Delsarte–Yudin and Cohn–Woo three-point bounds for 51 particles on the sphere S⁵ with the Gaussian core exp(−2.5r²)

N = 51 classical particles lie on the unit sphere in ℝ⁶, and r is the chord between two. The energy E sums exp(−2.5r²) over all 1275 pairs, and E₀ is its minimum.

Bounds are rounded outwards (lower ones down, upper ones up). The percentages that pairs and triples leave or close come from the printed bounds, and shares of the slack are rounded so that they add up.

With t = x·y = 1 − r²/2, a pair has f(t) = exp(5t − 5). The zonal polynomials of S⁵ are P₁ = t, P₂ = (6t² − 1)/5, P₃ = (8t³ − 3t)/5, P₄ = (80t⁴ − 48t² + 3)/35, P₅ = (24t⁵ − 20t³ + 3t)/7, P₆ = (112t⁶ − 120t⁴ + 30t² − 1)/21, … By the addition theorem, each structure factor S_k = 1 + (2/51) Σ_pairs P_k(t) is a sum of squares. For h = Σ c_k P_k,
E = 1300.5 c₀ − 25.5 h(1) + Σ_pairs (f − h) + 25.5 Σ_(k≥1) c_k S_k,
so E₀ ≥ 1300.5 c₀ − 25.5 h(1) if h ≤ f and c₁, c₂, … ≥ 0.

Where should h touch f? The uniform moments are ⟨t^j⟩ = 0, 1/6, 0, 1/16, 0, 1/32, … If S₁ to S_m vanished, a particle's 50 partners would have Σ t^j = 51⟨t^j⟩ − 1 = −1, 15/2, −1, 35/16, −1, 19/32, … up to j = m. Rule m, the Gauss or Radau quadrature for these sums, puts w partners at each root t of a polynomial. As f's derivatives are nonnegative, its Hermite interpolant there is an h ≤ f. Each has c_k ≥ 0, and proves E₀ ≥ 25.5 Σ w f. The last column is the rule's own 1 + Σ w P_(m+1)(t), which no real configuration can make negative. All entries are calculated from the unrounded t and w.
m | polynomial | t (w) | f(t) | lower bound | S_(m+1)
1 | 50t + 1 | −0.020 (50) | 0.006097 | 7.7 | −9.0
2 | (t + 1)(98t − 13) | −1 (6.74), 0.133 (43.26) | 4.540×10⁻⁵, 0.01308 | 14.4 | −9.0
3 | 88t² + 10t − 13 | −0.445 (22.63), 0.332 (27.37) | 0.0007269, 0.03539 | 25.11 | −2.2
4 | (t + 1)(104t² − 6t − 13) | −1 (1.4), −0.326 (25.71), 0.384 (22.89) | 4.540×10⁻⁵, 0.001321, 0.04586 | 27.63 | −1.1
5 | 64t³ + 40t² − 14t − 5 | −0.777 (4.22), −1/4 (24.73), 0.402 (21.05) | 0.0001384, 0.001930, 0.05032 | 28.240 | 2.3
At m = 6, the rule has a root outside (−1, 1). Rule 5 has S₇ = 2.7, S₈ = −0.34, S₉ = 0.20, S₁₀ = 1.5, S₁₁ = 1.1. Imposing S_k ≥ 0 up to k = 20 gives 28.258.

For an explicit h of degree 5, round the nodes to −0.8, −0.8, −0.2, −0.2, 0.4, 0.4 (doubled where h is tangent). Calculated unrounded and shown to 6 decimals, f's divided differences are
order 0: 0.000123, 0.000123, 0.002479, 0.002479, 0.049787, 0.049787
order 1: 0.000617, 0.003926, 0.012394, 0.078847, 0.248935
order 2: 0.005514, 0.014114, 0.110756, 0.28348
order 3: 0.014332, 0.080535, 0.287874
order 4: 0.055169, 0.172783
order 5: 0.098011
h = 0.000123 + 0.000617(t + 0.8) + 0.005514(t + 0.8)² + 0.014332(t + 0.8)²(t + 0.2) + 0.055169(t + 0.8)²(t + 0.2)² + 0.098011(t + 0.8)²(t + 0.2)²(t − 0.4)
= 0.006389 + 0.030817t + 0.083749t² + 0.175636t³ + 0.211987t⁴ + 0.098011t⁵
= 0.033597 + 0.115057 P₁ + 0.175784 P₂ + 0.16082 P₃ + 0.092744 P₄ + 0.028587 P₅.
Here f − h = (t + 0.8)²(t + 0.2)²(t − 0.4)² f⁽⁶⁾(ξ)/720 ≥ 0, h(1) = 0.60659 and E₀ ≥ 28.22.

Could real particles follow rule 5? Call its shells A, B, C. The polynomials ℓ_a = Σ ℓ_ak P_k that are 1 on shell a and 0 on the others are 0.1064 − 0.2447 P₁ + 1.3406 P₂, 0.4242 − 1.0909 P₁ − 2.4242 P₂, 0.4694 + 1.3356 P₁ + 1.0836 P₂. Sums of their products would be uniform averages, so a pair in shell c, at t, would carry 51 Σ ℓ_ak ℓ_bk P_k(t)/n_k − ℓ_a(1)δ_bc − ℓ_b(1)δ_ac triangles with the other sides a and b, where n_k = 1, 6, 20 counts harmonics. The table uses the unrounded t and ℓ, and takes each triangle on one of its sides.
ab on c | Gram determinant | count
AA on A | −1.75 | 0.182
AB on A | −0.572 | −0.719
AC on A | 0.116 | 3.761
BB on A | 0.174 | 9.181
BC on A | 0.328 | 16.265
CC on A | −0.179 | 1.023
BB on B | 0.781 | 10.959
BC on B | 0.764 | 11.2
CC on B | 0.533 | 7.07
CC on C | 0.645 | 11.538
The count is negative for AB on A. The count is positive, although a negative determinant forbids the triangle, for AA on A and CC on A.

For three distinct particles x, y, z let u = x·y, v = x·z, p = y·z − uv and q = (1 − u²)(1 − v²). The zonal polynomials of the azimuths about x become Q₀ = 1, Q₁ = p, Q₂ = (5p² − q)/4, Q₃ = (7p³ − 3pq)/4, Q₄ = (21p⁴ − 14p²q + q²)/8, Q₅ = (33p⁵ − 30p³q + 5pq²)/8, … Averaged over triples, M_k[i, j] = 49⟨u^i v^j Q_k⟩ + ⟨u^(i+j) (1 − u²)^k⟩ is positive semidefinite, by the same addition theorem, and the Gram determinant requires q ≥ p². A semidefinite program adds this up to total degree D, and interval arithmetic verifies its bound.
D | moments | nearest shells t (w) with w > 0.06, uncertified | lower bound | seconds
10 | 66 | −1 (0.2), −0.79 (3.1), −0.52 (3.2), −0.23 (22.8), 0.4 (20.8) | 28.325 | 1.4
12 | 101 | …, −0.89 (1.4), −0.55 (6.5), −0.21 (20.8), 0.26 (2.6), 0.41 (18.6) | 28.401 | 0.7
14 | 146 | …, −0.56 (4.7), −0.36 (9.1), −0.14 (14.3), 0.36 (7.5), 0.43 (12.9) | 28.436 | 2.5
16 | 203 | −0.92 (1.1), −0.75 (1.1), −0.28 (26), 0.37 (20.9), 0.52 (0.9) | 28.489 | 7.0
At D = 16 the partners aren't all resolved into sharp shells. Each t is a group's mean, and the rms spread about the means is 0.13.

The best of 1000 numerical descents has, numerically, 11 kinds of site, with t from −1 to 0.630. Its verified energy gives 28.489 ≤ E₀ ≤ 28.736. Random positions average 48.12, so the correlation energy (the amount that the upper bound saves) is 19.38. Pairs alone leave 2.5% of the correlation energy. Triples close 14.0% of that at D = 10, 29.9% at D = 12, 37.2% at D = 14 and 48.3% at D = 16, leaving 1.3%.

At D = 12 the gain over pairs (uncertified) falls to 83% without M₀, 34% without M₁, 41% without M₂ and 73% without M₃. It stays above 95% without any one of q ≥ p², M₄ and M₅. These tests don't cover the other constraints. At D = 16, S₁ to S₉ are 0, 0.00099, 0, 0.0019, 0.072, 2.7, 1.5, 0.70, 0.23 in the relaxed optimum (where 0 means under 10⁻⁴) and 1.0×10⁻⁶, 0.0016, 0.0037, 0.0057, 0.17, 2.8, 1.1, 0.78, 0.38 in the trial. On the trial, the certificate's slack comes from penalized triangles (44%), M₄ (16%), M₂ (15%), M₃ (11%), M₀ (7%) and smaller terms (7%).